Sum-rule bounds on the polarizability of hypofluorous acid

Hypofluorous acid, HOF, lies in the yz plane, with z pointing from O to F and H on the +y side. It has O–H = 0.97 Å, O–F = 1.42 Å and ∠HOF = 98°. Ĥ is the Coulomb Hamiltonian of 8 electrons (10 more are frozen) in 8 orbitals: 1a″² 6a′² 7a′² 2a″² of Hartree–Fock (RHF) in aug-cc-pVDZ, and the 4 virtual combinations spanning their coupled response to an electric field along z. Its rounded integrals define a finite-basis problem, not the continuum one. Energies are in Eh, with totals counted from E(RHF) = −174.762 Eh. The Fock levels are 1a″ −0.727 (72% on F), 6a′ −0.693 (66% on F), 7a′ −0.609 (53% on F), 2a″ −0.545 (72% on O), v₁ 0.164, v₂ 0.526, v₃ 0.566 and v₄ 0.720. Percentages are uncertified weights of orbitals on atoms and, below, of vectors in excitations i → a of the RHF determinant (only the largest are listed).

ψ is the lowest of 900 ¹A′ states (in Cs). An excited state n, at ω above it, has strength s = |⟨n|Z|ψ⟩|², where Z sums the electrons' coordinates. Bound α_zz = 2Σs/ω in atomic units, from the sums m_k = Σsωᵏ, which are expectation values in ψ, and a sharp floor under ω. Bounds are rounded outwards. Widths are taken from the printed bounds; other table entries, intermediate steps and diagnostics use unrounded values.

Z takes ψ into 899 excited ¹A′ states, as 63% 6a′ → v₁, 12% 7a′ → v₂ and 9.8% 2a″ → v₃. The lowest (86% 7a′ → v₁) has ω ≥ Δ = 0.333. Both ψ and Δ come from an untimed diagonalization, and are then verified. The sums are m₀ = 3.74115, m₁ = 2.31495, m₂ = 1.51641 and m₃ = 1.10714. Putting every ω at Δ gives Unsöld's α_zz ≤ 2m₀/Δ = 7.4823/0.333 ≈ 22.5. The mean is a₁ = m₁/m₀ = 0.61878, so by convexity α_zz ≥ 7.4823/0.61878 ≈ 12.0. With the variance b₁² = m₂/m₀ − a₁² ≈ 0.02244, the worst case is a 2×2 matrix with elements a₁, b₁ and a* that has one level at Δ. That needs a* = 0.333 + 0.02244/(0.61878 − 0.333) ≈ 0.4115, so α_zz ≤ 7.4823/(0.61878 − 0.02244/0.4115) ≈ 13.3. From m₃ the true element is a₂ ≈ 1.392, and 7.4823/(0.61878 − 0.02244/1.392) ≈ 12.41 is a lower bound again. In general the sums through m_2k fix k Lanczos steps, and α_zz = 2m₀/(a₁ − b₁²/(a₂ − b₂²/…)). As the derivatives of 1/ω alternate in sign, this is too low when cut off after a_k (Gauss), and too high when closed by the a* that puts a pole at Δ (Radau):
k | a_k | b_k | a* | α_zz ≥ | ≤ | width/middle
1 | 0.6188 | 0.1498 | 0.4115 | 12.0 | 13.3 | 10%
2 | 1.392 | 0.6255 | 0.7321 | 12.41 | 12.63 | 1.8%
3 | 1.890 | 0.7278 | 0.7904 | 12.473 | 12.516 | 0.34%
4 | 2.877 | 1.054 | 0.8652 | 12.4814 | 12.4892 | 0.062%
5 | 2.964 | 1.392 | 1.256 | 12.4827 | 12.4849 | 0.018%

The 5 steps take 6 ms. At k = 2, Gauss puts the rounded strengths 3.615 at 0.591 and 0.126 at 1.420, and Radau 0.276 at 0.333, 3.420 at 0.626 and 0.045 at 1.783. The uncertified spectrum's main lines are 3.15 at 0.567 (78% 6a′ → v₁), 0.187 at 0.833 (41% 7a′ → v₂) and 0.182 at 0.840 (29% 7a′ → v₂). Radau's pole at Δ gives 13% of its bound, but the real level only 0.030% of α_zz. The upper side has 68% of the unrounded slack. The oscillator strengths sum to 2m₁ = 4.63, against 8 active electrons.

For comparison, coupled Hartree–Fock with all electrons and all of aug-cc-pVDZ gives α_zz = 15.6 (uncertified). At a frequency ν < 0.333, 2/ω becomes 1/(ω − ν) + 1/(ω + ν). At k = 5, the ν² coefficient of α_zz lies in [36.52, 36.68], and α_zz(ν) in:
ν | k = 1 | k = 2 | k = 5
0.1 | [12.4, 14.0] | [12.77, 13.08] | [12.8594, 12.8633]
0.2 | [13.5, 16.8] | [14.00, 14.81] | [14.145, 14.162]
0.3 | [15.8, 36.1] | [16.6, 23.1] | [17.00, 17.23]

Changing O–H from 0.97 Å, with new orbitals:
O–H | Δ | m₀ | a₁ | b₁ | α_zz at k = 1 | at k = 5
1.10 Å | 0.333 | 3.855 | 0.6112 | 0.124 | [12.61, 13.50] | [12.9071, 12.9087]
1.30 Å | 0.327 | 4.030 | 0.5953 | 0.105 | [13.53, 14.26] | [13.7960, 13.7977]

So α_zz rises at each step from 0.97 Å to 1.30 Å.